Saturation field of competing exchange on the anisotropic triangular lattice, J = (−1, 0.8)

Spins 1/2 sit on the infinite anisotropic triangular lattice. Its 2D cell has one site (A), and A(0,1) is A shifted by (0,1) cells. Each cell's three bonds form two symmetry classes:
class 1, J₁ = −1: A–A(0,1), A–A(1,−1) (making a connected net)
class 2, J₂ = 0.8: A–A(1,0) (making chains)
H = Σ J Sᵢ·Sⱼ − h Σ Sᶻᵢ counts each bond once, with ħ = 1. Bound h*, the least h at which the fully polarized state is a ground state.

Bounds are rounded outwards (lower ones down, upper ones up). Gaps and percentages come from the printed bounds.

Let p₁, p₂ average the singlet projector Π = 1/4 − S·S by class, and n average ν = 1/2 − Sᶻ. A cell's energy exceeds the polarized state's by 2p₁ − 0.8 p₂ + hn. Since 0 ≤ Πᵢⱼ ≤ νᵢ + νⱼ, and the antiferromagnetic couplings sum to 1.6 at A, h* ≤ 1.6.

A magnon is one flipped spin in a Bloch wave.

Each of these optimized states lies below the polarized one for h under its entry, by interval arithmetic.
state | h* ≥
one magnon, with Bloch phases (102°, 51°) per cell | 0.224
seven unentangled spins, repeated by (3,1) (1,−2), with n = 0.06 | 0.210
A search for compact bound states of two, three or four magnons found none that beats one magnon.

Spread the coefficients of 2p₁ − 0.8 p₂ + hn over a cluster to make an operator W, perhaps with added terms whose weights cancel over equivalent places. If W ≥ 0, then summing its symmetry copies shows that no state lies below the polarized one, so h* ≤ h. Here are six of 48 clusters tried with tuned weights, each the best trade-off of bound and simplicity in its size range, except V, picked as a weaker contrast:
I, a triangle with two of its nine neighbours: A, A(1,0), A(0,1), A(1,1), A(−1,1)
II, a triangle with four of its nine neighbours: A, A(1,0), A(0,1), A(1,1), A(−1,1), A(−1,0), A(2,0)
III, a triangle with four of its nine neighbours and two further sites: A, A(1,0), A(0,1), A(1,1), A(−1,1), A(−1,0), A(2,0), A(2,1), A(−2,1)
IV, a triangle with seven of its nine neighbours and two further sites: A, A(1,0), A(0,1), A(1,−1), A(1,1), A(−1,1), A(0,−1), A(2,−1), A(−1,0), A(2,0), A(2,1), A(−2,1)
V, a class-2 bond with its eight neighbours and two further sites: A, A(1,0), A(0,1), A(1,−1), A(−1,0), A(2,0), A(−2,0), A(3,0), A(0,−1), A(1,1), A(−1,1), A(2,−1)
VI, a triangle with its nine neighbours and two further sites: A, A(1,0), A(0,1), A(1,−1), A(1,1), A(−1,1), A(0,−1), A(2,−1), A(−1,0), A(2,0), A(0,2), A(−1,2), A(2,1), A(−2,1)
The table has the best h at which a search by Newton's method certified each, to 0.001, with the number of free weights in brackets.
cluster | sites | equal weights | tuned weights | added pair terms | added three-site terms | gap relative to 0.224 | seconds
I | 5 | 0.560 | 0.409 (4) | 0.406 (8) | 0.402 (16) | 79% | 0.7
II | 7 | 0.578 | 0.370 (7) | 0.363 (19) | 0.348 (59) | 55% | 2
III | 9 | 0.539 | 0.345 (10) | 0.339 (34) | not run | 51% | 4
IV | 12 | 0.523 | 0.334 (16) | 0.324 (64) | not run | 45% | 30
V | 12 | 0.880 | 0.348 (9) | 0.331 (33) | not run | 48% | 30
VI | 14 | 0.522 | 0.326 (20) | 0.318 (90) | not run | 42% | 110

At h = 0.35, number the sites of III from 1 to 9 and share out these weights evenly:
Π, class 1, total 2: 0.787 over 1–3, 2–3; 0.651 over 1–5, 2–4; 0.405 over 4–7, 5–6; 0.157 over 6–9, 7–8
Π, class 2, total −0.8: −0.147 over 1–2; −0.163 over 1–6, 2–7; −0.355 over 3–4, 3–5; −0.135 over 4–8, 5–9
ν, total 0.35: 0.109 over 1, 2; 0.081 over 3; 0.1 over 4, 5; 0.036 over 6, 7; 0.024 over 8, 9
With 1 to 6 flipped spins, W's lowest levels are 0.00095, 0.00094, 0.0019, 0.0059, 0.028, 0.056, and no other sector of flipped spins goes below the least of them. Interval Cholesky factorization proves W ≥ 0.00094 outside the polarized state, where it vanishes, so h* ≤ 0.35. The table's 0.345 comes from a separate certificate at that h, with the weights tuned to seven decimals.

The best upper bound is the table's entry for VI with added pair terms, whose certificate isn't printed. So 0.224 ≤ h* ≤ 0.318. Cluster VI closes 93% of the distance from 1.6 to 0.224. No state tried beats the single magnon's 0.224, but the bounds leave room for one.